Choosing moments to bound the energy of a C₁₀H₁₀ hydrocarbon with one pentagon in the Pariser–Parr–Pople model

The molecule is C₁₀H₁₀, with the SMILES C=CC(C=C)=C1C=CC=C1. Its 10 carbons, numbered in that order, have one π orbital each, and the 10 bonds are 1–2–3–4–5, 6–7–8–9–10, 3–6 and 6–10. The Hamiltonian is H = −t Σ hᵢⱼ + U Σ nᵢ↑nᵢ↓ + Σ Vᵢⱼ(nᵢ − 1)(nⱼ − 1), where hᵢⱼ = Σσ (c†ᵢσ cⱼσ + h.c.) hops along a bond. Here t = 2.4 eV and U = 11.26 eV. The geometry is idealized as flat, with bonds of 1.4 Å, regular rings, radial bonds from the rings and 120° angles in the chains; 1–2–3–6, 6–3–4–5 and 2–3–6–7 are trans. The last sum has each pair of atoms once. At r Å apart, Vᵢⱼ is Ohno's form U/√(1 + (Ur/14.4)²) rounded to 0.01 eV, which at the shortest distances gives 7.59 eV at 1.40 Å, 5.54 eV at 2.265 Å and 5.25 eV at 2.425 Å.

E₀ is the lowest energy of this finite lattice model with 10 π electrons. Which of nine families of constraints raise a lower bound on it most cheaply?

Bounds are rounded outwards (lower ones down, upper ones up). Unless stated otherwise, gaps and percentages come from the printed numbers.

The Hückel levels are −5.4029, −4.0475, −2.4000, −1.7386, −1.4833, 0.2914, 2.4000, 3.3508, 3.8833 and 5.1469 eV, so 10 free electrons close a shell below a gap of 1.7747 eV, at a total of −30.14 eV. With the interaction, the best determinant found, which breaks spin symmetry with |n↑ − n↓| up to 0.38, gives E₀ ≤ −19.516 eV, and a Lanczos vector of spin 0 over 63,504 determinants gives E₀ ≤ −21.106 eV. Their difference, 1.590 eV, serves as the correlation energy.

A ground state makes the matrix ⟨A†B⟩ positive semidefinite for A, B in any list of operators, and has ⟨A†(Σnᵢ − 10)⟩ = 0, so the least ⟨H⟩ under these conditions is a lower bound. The first list has 1, cᵢσ, nᵢ, nᵢ↑nᵢ↓, cᵢ↑cᵢ↓, the spins Sᵢ and their adjoints. Averaging over spin rotations and the symmetry (1↔5, 2↔4, 7↔10, 8↔9) leaves 183 unknown moments, and the bound is −29.494 eV. No state has the optimal moments found. They make atom 2 empty, single and double with probabilities p₀ = 0.001, p₁ = 0.999 and p₂ = 0.000, for which Cauchy–Schwarz limits √(⟨h₁₂⟩² + ⟨h₂₃⟩²) to √(8p₁)(√p₀ + √p₂) = 0.09, yet they have √(1.763² + 0.896²) = 1.98.

At atom 3 the equations of motion are
  [c₃↑, H] = −2.4c₂↑ − 2.4c₄↑ − 2.4c₆↑ + 11.26n₃↓c₃↑ + φc₃↑,
  [n₃↓c₃↑, H] = 11.26n₃↓c₃↑ + φn₃↓c₃↑ − 2.4(n₃↓c₂↑ − S⁻₃c₂↓ + c†₂↓c₃↑c₃↓) − 2.4(n₃↓c₄↑ − S⁻₃c₄↓ + c†₄↓c₃↑c₃↓) − 2.4(n₃↓c₆↑ − S⁻₃c₆↓ + c†₆↓c₃↑c₃↓),
where φ = 7.59(n₂ − 1) + 7.59(n₄ − 1) + 7.59(n₆ − 1) + 5.25(n₁ − 1) + … is the potential of the other atoms.
They suggest some of these nine candidates, each taken together with adjoints, spin-rotated images and i ↔ j:
- Hubbard operators: nᵢ↓cᵢ↑ on the 10 atoms
- bond hops: c†ᵢσ cⱼσ′ on the 10 bonds
- spin-dressed electrons: Sᶻᵢcⱼ↑ + S⁻ᵢcⱼ↓ on the 10 bonds
- charge-dressed electrons: nᵢcⱼ↑ on the 10 bonds
- exchange operators: Sᵢ·Sⱼ on the 10 bonds
- distant spin dressings: Sᶻᵢcₖ↑ + S⁻ᵢcₖ↓ on the 12 pairs i, k two bonds apart
- distant pair dressings: c†ₖ↓cᵢ↑cᵢ↓ on the 12 pairs i, k two bonds apart
- three-site density matrices: ρ ⪰ 0 on the 12 connected triples
- stationarity conditions: ⟨[H, A†B]⟩ = 0, true of any eigenstate, for A and B of the form cᵢ↑ or nᵢ↓cᵢ↑

Each round tries every candidate left. The table gives the share of the remaining gap that it closes, and in brackets the moments that it adds. Of those that close at least 2% and a third of the round's largest share, the best per added moment is kept. A row ends when its family is kept. We stop after six rounds. Figures for sets whose bounds aren't printed use unrounded values.

candidate | round 1 | round 2 | round 3 | round 4 | round 5 | round 6
Hubbard operators | 54% (71)
bond hops | 76% (225) | 57% (214)
spin-dressed electrons | 0% (186) | 9% (249) | 18% (230) | 31% (367)
charge-dressed electrons | 42% (186) | 45% (249) | 21% (230)
exchange operators | 0% (107) | 0% (107) | 1% (153) | 0.1% (153) | 0.3% (129) | 1% (110)
distant spin dressings | 0% (243) | 7% (314) | 13% (286) | 22% (475) | 21% (586) | 20% (586)
distant pair dressings | 1% (227) | 5% (311) | 5% (305) | 7% (494) | 7% (637) | 7% (594)
three-site density matrices | 59% (460) | 34% (424) | 23% (367) | 20% (317) | 23% (262)
stationarity conditions | 0% (88) | 0% (88) | 0.3% (83) | 0.1% (83) | 0.1% (83) | <0.1% (83)

round | added | moments | largest block | seconds for the kept set | E₀ ≥ | gap/correlation energy
1 | Hubbard operators | 254 | 12 | 0.1 | −24.991 | 244%
2 | bond hops | 468 | 23 | 0.5 | −22.782 | 105%
3 | charge-dressed electrons | 698 | 23 | 0.6 | −22.422 | 83%
4 | spin-dressed electrons | 1065 | 34 | 2.0 | −22.015 | 57%
5 | three-site density matrices | 1327 | 34 | 3.6 | −21.807 | 44%
6 | distant spin dressings | 1913 | 46 | 9.3 | −21.670 | 35%

The spin-dressed electrons work together with the Hubbard operators: they raise the bound by under 0.001 eV in round 1, but by 0.361 eV in round 2. Once the bond hops are in, the gain from charge-dressed electrons falls from 1.766 eV to 0.360 eV. Leaving one family out of the final set multiplies its gap by 1.37 (Hubbard operators), 2.3 (bond hops), 1.49 (charge-dressed electrons), 1.43 (spin-dressed electrons), 1.28 (three-site density matrices) and 1.24 (distant spin dressings).

Here are some uncertified moments of the optima found, beside the symmetry-averaged trial state's. Some spin correlations are left out.

moment | round 1 | round 2 | round 6 | trial state
⟨n₁⟩ | 0.976 | 0.982 | 0.977 | 0.975
⟨n₂⟩ | 0.995 | 1.001 | 0.996 | 0.998
⟨n₃⟩ | 0.941 | 0.951 | 0.944 | 0.939
⟨n₆⟩ | 1.022 | 1.027 | 0.988 | 0.960
⟨n₇⟩ | 1.035 | 1.013 | 1.057 | 1.077
⟨n₁↑n₁↓⟩ | 0.131 | 0.134 | 0.142 | 0.144
⟨n₂↑n₂↓⟩ | 0.191 | 0.183 | 0.182 | 0.183
⟨n₃↑n₃↓⟩ | 0.184 | 0.163 | 0.171 | 0.165
⟨n₆↑n₆↓⟩ | 0.211 | 0.205 | 0.197 | 0.175
⟨n₇↑n₇↓⟩ | 0.176 | 0.159 | 0.213 | 0.228
⟨h₁₂⟩ | 1.630 | 1.596 | 1.631 | 1.695
⟨h₂₃⟩ | 0.970 | 0.954 | 0.878 | 0.780
⟨h₃₆⟩ | 1.119 | 1.087 | 1.187 | 1.306
⟨h₆₇⟩ | 0.976 | 1.008 | 0.890 | 0.768
⟨h₇₈⟩ | 1.360 | 1.309 | 1.434 | 1.579
⟨S₁·S₂⟩ | – | – | −0.401 | −0.423
⟨S₂·S₃⟩ | – | – | −0.123 | −0.095
⟨S₃·S₆⟩ | – | – | −0.225 | −0.261
⟨S₆·S₇⟩ | – | – | −0.117 | −0.076

The mean occupations per one-electron orbital, each rounded on its own, are:

level | round 1 | round 2 | round 6 | trial state
−5.4029 | 1.995 | 1.994 | 1.978 | 1.975
−4.0475 | 1.989 | 1.986 | 1.964 | 1.952
−2.4000 | 1.956 | 1.941 | 1.926 | 1.930
−1.7386 | 1.853 | 1.810 | 1.754 | 1.675
−1.4833 | 1.715 | 1.646 | 1.802 | 1.927
0.2914 | 0.429 | 0.509 | 0.393 | 0.336
2.4000 | 0.039 | 0.046 | 0.070 | 0.068
3.3508 | 0.014 | 0.035 | 0.049 | 0.068
3.8833 | 0.007 | 0.022 | 0.041 | 0.042
5.1469 | 0.003 | 0.011 | 0.023 | 0.027

With the multipliers checked in interval arithmetic, the families kept give −21.670 ≤ E₀ ≤ −21.106 eV. For the plain Hubbard model on the same graph, in units of t, here is the bracket with the first list and Hubbard operators, and the share of it that one more family closes.

model | Hubbard, U = 1t | Hubbard, U = 2t | Hubbard, U = 4t
E₀ ≤ | −10.209 | −8.267 | −5.606
E₀ ≥ | −10.381 | −8.807 | −6.644
bond hops | 0% | 2% | 4%
spin-dressed electrons | 61% | 60% | 57%
charge-dressed electrons | 27% | 18% | 16%
exchange operators | 0% | 0% | 0%
distant spin dressings | 49% | 40% | 29%
distant pair dressings | 14% | 6% | 2%
three-site density matrices | 29% | 33% | 35%
stationarity conditions | 0.2% | 0.1% | 0%